Free energy of the four-level solid-on-solid model on the kagome lattice

The infinite kagome lattice has sites A, B and C in each cell (x,y). The bonds are A–B, A–B(−1,0), A–C, A–C(0,−1), B–C, B–C(1,−1) and their translates, where a bare letter means cell 0. Each site has a height h = 0 to 3, with steps gᵢⱼ = |hᵢ − hⱼ|, and eᵢ is 1 at either wall (h = 0 or 3) and 0 between them. The Boltzmann weight has a factor (1/2)^gᵢⱼ for each bond and (4/3)^eᵢ for each site. Z sums these weights on a box of N sites with free boundaries. Bound p = lim (ln Z)/N, which is −βf per site.

Bounds are rounded outwards (lower ones down, upper ones up). Gaps and percentages come from the printed numbers.

Give the states 0, 1, 2, 3 independent probabilities (1/1579, 6/1579, 101/1579, 1471/1579) on every site. By Gibbs–Bogoliubov, p is at least any state's entropy plus its mean log weight, here 0.26771 + 0.27506 ln(1/2) + 0.93224 ln(4/3), so p ≥ 0.3452.

Order the sites by y, then x, then letter, and write the weight as a product of one factor W per site, which depends on that site and on a few earlier ones, its shield. Summing over the last site turns its W into a number R(shield), and so on backwards, so each site multiplies Z by between min R and max R. Moving a positive factor from some sites in one W to their translates in another leaves p unchanged, and can make R more even. Each site is numbered 0, and its shield 1, 2, … is the first k of its list.
A: B(−1,0), C(0,−1), C(1,−1), C(−1,0), C(2,−1)
B: A, C(1,−1), C(2,−1), C(−1,0), C(3,−1)
C: B, A, C(−1,0), C(2,−1), C(−2,0)
Shield states are listed up to reflecting the heights.

With nothing moved, only the sites that interact with site 0 matter.
A: W = (1/2)^(g₀₁ + g₀₂) · (4/3)^e₀, so R(00) = R(11) = 4/3 + 1/4 + 1/16 + 1/48 = 5/3, R(01) = R(10) = R(12) = 2/3 + 1/2 + 1/8 + 1/24 = 4/3, R(02) = R(13) = 1/3 + 2×1/4 + 1/12 = 11/12, R(03) = 2×1/6 + 2×1/8 = 7/12.
B: W = (1/2)^(g₀₁ + g₀₂) · (4/3)^e₀, so R(00) = R(11) = 4/3 + 1/4 + 1/16 + 1/48 = 5/3, R(01) = R(10) = R(12) = 2/3 + 1/2 + 1/8 + 1/24 = 4/3, R(02) = R(13) = 1/3 + 2×1/4 + 1/12 = 11/12, R(03) = 2×1/6 + 2×1/8 = 7/12.
C: W = (1/2)^(g₀₁ + g₀₂) · (4/3)^e₀, so R(00) = R(11) = 4/3 + 1/4 + 1/16 + 1/48 = 5/3, R(01) = R(10) = R(12) = 2/3 + 1/2 + 1/8 + 1/24 = 4/3, R(02) = R(13) = 1/3 + 2×1/4 + 1/12 = 11/12, R(03) = 2×1/6 + 2×1/8 = 7/12.
Hence 7/12 × 7/12 × 7/12 ≤ e^(3p) ≤ 5/3 × 5/3 × 5/3, and −0.539 ≤ p ≤ 0.511.

At k = 2, move factors from 1 of A to 0 of B; 2 of A to 0 of C; 1 of B to 0 of A; 2 of B to 0 of C; 2 of C to 0 of A; 1 of C to 0 of B and 1,2 of A to 0,2 of B.
A: W = (1/2)^(g₀₁ + g₀₂) · (4/3)^e₀ · (3/2)^(e₁ + e₂) · (3/5)^(2e₀) · (5/4)^g₁₂, so R(00) = 1.0800 + 0.5625 + 0.1406 + 0.0169 = 1.800, R(01) = R(10) = 0.450 + 0.938 + 0.234 + 0.028 = 1.650, R(02) = R(13) = 0.281 + 2×0.586 + 0.070 = 1.523, R(03) = 2×0.264 + 2×0.549 = 1.626, R(11) = R(12) = 0.120 + 1 + 0.250 + 0.030 = 1.400.
B: W = (1/2)^(−e₂ + g₀₁ + g₀₂) · (4/3)^e₀ · (2/3)^e₀ · (5/3)^(−e₀ + e₁) · (4/5)^g₀₂, so R(00) = 16/9 + 2/3 + 2/15 + 16/1125 = 324/125, R(01) = 103/75, R(02) = 281/300, R(03) = 128/1125 + 4/15 + 1/3 + 2/9 = 117/125, R(10) = 944/625, R(11) = 166/125, R(12) = 249/250, R(13) = 638/625.
C: W = (1/2)^(e₀ + g₀₁ + g₀₂) · (4/3)^e₀ · (2/3)^e₀ · (5/3)^(e₁ + e₂), so R(00) = 100/81 + 25/36 + 25/144 + 25/1296 = 1375/648, R(01) = R(10) = 10/27 + 5/6 + 5/24 + 5/216 = 155/108, R(02) = R(13) = 5/27 + 2×5/12 + 5/108 = 115/108, R(03) = 2×25/162 + 2×25/72 = 325/324, R(11) = 1/9 + 1 + 1/4 + 1/36 = 25/18, R(12) = 2×1/18 + 2×1/2 = 10/9.
Hence, rounding outwards, 1.400 × 117/125 × 325/324 ≤ e^(3p) ≤ 1.800 × 324/125 × 1375/648, and 0.091 ≤ p ≤ 0.765.

At k = 3, move factors from 1,2 of A to 0,2 of B; 1,3 of A to 0,3 of B; 2,3 of A to 3,0 of C; 1,2 of B to 0,3 of A and 1,2 of C to 0,1 of B.
A: W = (1/2)^(g₀₁ + g₀₂) · (4/3)^(e₀ + g₁₂) · (6/5)^(g₁₃ + g₂₃) · (3/5)^g₀₃. The 32 sums run from R(003) = 0.860 + 0.269 + 0.112 + 0.062 = 1.303 to R(010) = 1.067 + 0.480 + 0.072 + 0.014 = 1.633.
B: W = (1/2)^(g₀₁ + g₀₂) · (4/3)^(e₀ − g₀₁ − g₀₂) · (5/6)^g₀₃ · (5/3)^g₁₂. The 32 sums run from R(030) = 0.3255 + 0.2035 + 0.1695 + 0.1884 = 0.8869 to R(000) = 1.333 + 0.117 + 0.014 + 0.002 = 1.466.
C: W = (1/2)^(g₀₁ + g₀₂) · (4/3)^(e₀ + g₁₂) · (5/6)^g₀₃. The 32 sums run from R(003) = 0.7716 + 0.1736 + 0.0521 + 0.0208 ≈ 1.018 to R(000) = 1.3333 + 0.2083 + 0.0434 + 0.0121 ≈ 1.597.
Hence, rounding outwards, 1.302 × 0.8868 × 1.018 ≤ e^(3p) ≤ 1.634 × 1.467 × 1.598, and 0.053 ≤ p ≤ 0.448.

Next, arbitrary moved factors are optimized for each side separately, the lower one by a local search. The upper bound is then the Markov entropy decomposition, which replaces the entropy per site by that of a site given its shield. Gaps are relative to Δ = p + 0.2027, the gain over uniformly random states, which is 0.577 at the midpoint of the best bounds.
k | shield states | p ≥ | p ≤ | gap/Δ | time
2 | 24 | 0.365 | 0.468 | 18% | 0.2 s
3 | 96 | 0.368 | 0.401 | 5.7% | 0.4 s
4 | 384 | 0.368 | 0.388 | 3.5% | 1 s
5 | 1,536 | 0.368 | 0.381 | 2.3% | 4 s

Adding C(1,−1) for A, C(2,−1) for B and C(−1,0) for C at k = 3 divides the gap by 3.1, while adding C(−1,0) for A, C(−1,0) for B and C(2,−1) for C at k = 4 removes 39% of it. The table's best lower bound uses factors that break the symmetry as the product state does. The symmetric ones found give only 0.277. The Bethe approximation, 0.3633, lies 0.81% of Δ below the best lower bound. At k = 4, the upper bound is 0.511 with nothing moved, no better with one-site factors, 0.390 with pairs and 0.388 with triples, as with all factors.

The local distribution that attains the k = 5 upper bound has, uncertified, ⟨gᵢⱼ⟩ = 0.275 and ⟨eᵢ⟩ = 0.754, against 0.138 and 0.932 in the product state. With the weight (4/3)^(eᵢ) changed to w^(eᵢ), w = 1 gives p ≤ 0.249 and w = 16/9 gives p ≤ 0.629. As p is convex in ln w, with slope ⟨eᵢ⟩, chords to p ≥ 0.368 prove 0.41 ≤ ⟨eᵢ⟩ ≤ 0.91, averaged over sites.